One electron on the bare nuclei of CH₅FN₂ (SMILES NC(N)F)

The 9 nuclei of CH₅FN₂ are fixed by this idealized Z-matrix, in bohr and degrees:
N1
C2 N1 2.7
N3 C2 2.7 N1 104
F4 C2 2.55 N1 108 N3 −115
H5 N1 1.9 C2 106 N3 160
H6 N1 1.9 C2 104 N3 50
H7 C2 2.05 N1 113 H5 −80
H8 N3 1.9 C2 108 N1 180
H9 N3 1.9 C2 107 N1 65
One nonrelativistic electron in ℝ³ has H = −½Δ − Σ Zᵢ/rᵢ in atomic units. We enclose the deepest levels of this ion, CH₅FN₂³³⁺.

Bounds are rounded outwards (lower ones down, upper ones up). Percentages come from the printed numbers.

Near a nucleus Z, the other 8 attract by Φ + U₁ + U₂ + …, where the multipole Uₗ has the angular mean square (Mₗrˡ)²/(2l+1), so M₁ is the field. Its 1s level should be near e = −Z²/2 − Φ. Distances are shown rounded, but all sums use them unrounded.
N1: Φ = 6/2.7 + 7/4.26 + 9/4.25 + 2×1/1.9 + 1/3.98 + 1/5.93 + 1/4.63 ≈ 7.675, so e ≈ −32.175. The fields, 0.82 from C2, 0.50 from F4, 0.39 from N3, 0.28 from H5 and 4 more, combine to M₁ = 1.59; M₂ = 0.319 and M₃ = 0.201.
C2: Φ = 2×7/2.7 + 9/2.55 + 1/3.71 + 1/3.66 + 1/2.05 + 1/3.75 + 1/3.73 ≈ 10.280, so e ≈ −28.280. The fields, 1.4 from F4, 0.96 from N1, 0.96 from N3, 0.24 from H7 and 4 more, combine to M₁ = 1.12; M₂ = 0.314 and M₃ = 0.406.
N3: Φ = 7/4.26 + 6/2.7 + 9/4.26 + 1/5.85 + 1/4.31 + 1/3.92 + 2×1/1.9 ≈ 7.691, so e ≈ −32.191. The fields, 0.82 from C2, 0.50 from F4, 0.39 from N1, 0.28 from H8 and 4 more, combine to M₁ = 1.48; M₂ = 0.373 and M₃ = 0.208.
F4: Φ = 7/4.25 + 6/2.55 + 7/4.26 + 1/4.36 + 1/4.59 + 1/3.83 + 1/4.71 + 1/5.87 ≈ 6.735, so e ≈ −47.235. The fields, 0.92 from C2, 0.39 from N1, 0.39 from N3, 0.068 from H7 and 4 more, combine to M₁ = 1.73; M₂ = 0.468 and M₃ = 0.146.

Cutting space into disjoint balls and their exterior, with Neumann conditions, lowers every level. For a nucleus alone in a ball of radius d, the slopes of hydrogen's regular s and p solutions at Zd give floors, in units of Z²: F (d = 1.1) has its first two levels above −0.501×81 and −0.142×81; N (d = 0.8) has its first two levels above −0.503×49 and −0.181×49; C (d = 0.8) has its first two levels above −0.509×36 and −0.193×36; H (d = 0.5) has no level under −3.056. In C2's ball the others attract by at most Σ Z/(distance − 0.8) ≈ 2×7/1.9 + 9/1.75 + 1/2.91 + 1/2.86 + 1/1.25 + 1/2.95 + 1/2.93, which rounds up to 14.7. The exterior's potential is harmonic, so it is lowest on some ball's surface. For each ball, here are that attraction, the floors under its first two levels, and the floor under the potential on its surface.
ball | others | first | second | surface
N1 | 10.4 | −35.1 | −19.3 | −19.2
C2 | 14.7 | −33.1 | −21.7 | −22.2
N3 | 10.5 | −35.2 | −19.4 | −19.3
F4 | 10.1 | −50.7 | −21.7 | −18.3
H6 (the worst H) | 12.0 | −15.1 | – | −14.0
So at most 4 levels lie under ρ = −22.2, set by C2's surface, and the ground energy is at least −50.7, against −578 for the united atom.

With that count, Temple's lower bound lies about σ²/(−22.2 − e) under the energy of a trial function with variance σ². A plain 1s has σ² ≈ M₁²/Z² + 9M₂²/2Z⁴ + 45M₃²/Z⁶. The factor 1 + Σ Uₗ(1/(lZ²) + r/((l+1)Z)), over l ≤ L, cancels those multipoles and gains about 9M₁²/4Z⁴ + 15M₂²/2Z⁶ + 525M₃²/8Z⁸.
N1: σ² ≈ 1.59²/49 + 0.319²/534 + 0.201²/2614 ≈ 0.052, and with every remainder bounded it is at most 0.052, costing 0.052/9.98 = 0.0052. Polarizing gains 0.0024 + 6.5×10⁻⁶ + 4.6×10⁻⁷, and leaves σ² ≤ 0.00037, 7.1×10⁻⁵, 5.1×10⁻⁵ for L = 1, 2, 3.
C2: σ² ≈ 1.12²/36 + 0.314²/288 + 0.406²/1037 ≈ 0.035, and with every remainder bounded it is at most 0.036, costing 0.036/6.08 = 0.0059. Polarizing gains 0.0022 + 1.6×10⁻⁵ + 6.4×10⁻⁶, and leaves σ² ≤ 0.00054, 0.00027, 6.6×10⁻⁵ for L = 1, 2, 3.
N3: σ² ≈ 1.48²/49 + 0.373²/534 + 0.208²/2614 ≈ 0.045, and with every remainder bounded it is at most 0.046, costing 0.046/9.99 = 0.0046. Polarizing gains 0.0021 + 8.9×10⁻⁶ + 4.9×10⁻⁷, and leaves σ² ≤ 0.00043, 6.2×10⁻⁵, 4.0×10⁻⁵ for L = 1, 2, 3.
F4: σ² ≈ 1.73²/81 + 0.468²/1458 + 0.146²/11810 ≈ 0.037, and with every remainder bounded it is at most 0.038, costing 0.038/25.0 = 0.0015. Polarizing gains 0.0010 + 3.1×10⁻⁶ + 3.2×10⁻⁸, and leaves σ² ≤ 0.00021, 1.1×10⁻⁵, 8.2×10⁻⁶ for L = 1, 2, 3.

Lehmann's method treats the 4 functions together: if (H−λ)(H−ρ) is negative on the span of m of them, m levels lie between λ and ρ. Terms between sites are bounded by Cauchy–Schwarz. This and Ritz's upper bounds take 0.4 s of interval arithmetic. The table has each level's enclosure without polarization, its widths before rounding as L grows, and the best enclosure.
level | near | L=0 | widths at L=1, 2, 3 | best | width/Φ
1 | F4 | [−47.2365, −47.2349] | 8×10⁻⁶, 4×10⁻⁷, 3×10⁻⁷ | [−47.2360174, −47.2360170] | 6×10⁻⁶%
2 | N3 | [−32.1957, −32.1911] | 4×10⁻⁵, 6×10⁻⁶, 4×10⁻⁶ | [−32.193237, −32.193233] | 5×10⁻⁵%
3 | N1 | [−32.1799, −32.1746] | 4×10⁻⁵, 6×10⁻⁶, 5×10⁻⁶ | [−32.177020, −32.177015] | 7×10⁻⁵%
4 | C2 | [−28.2864, −28.2804] | 9×10⁻⁵, 4×10⁻⁵, 1×10⁻⁵ | [−28.28267, −28.28265] | 0.0002%

The N levels spread over at least 0.0162, from N3 up to N1. To more digits N1's e is in [−32.1746367, −32.1746366], so level 3 lies between 0.00237 and 0.00239 below it. The balls' −50.7 was 7.3% too low.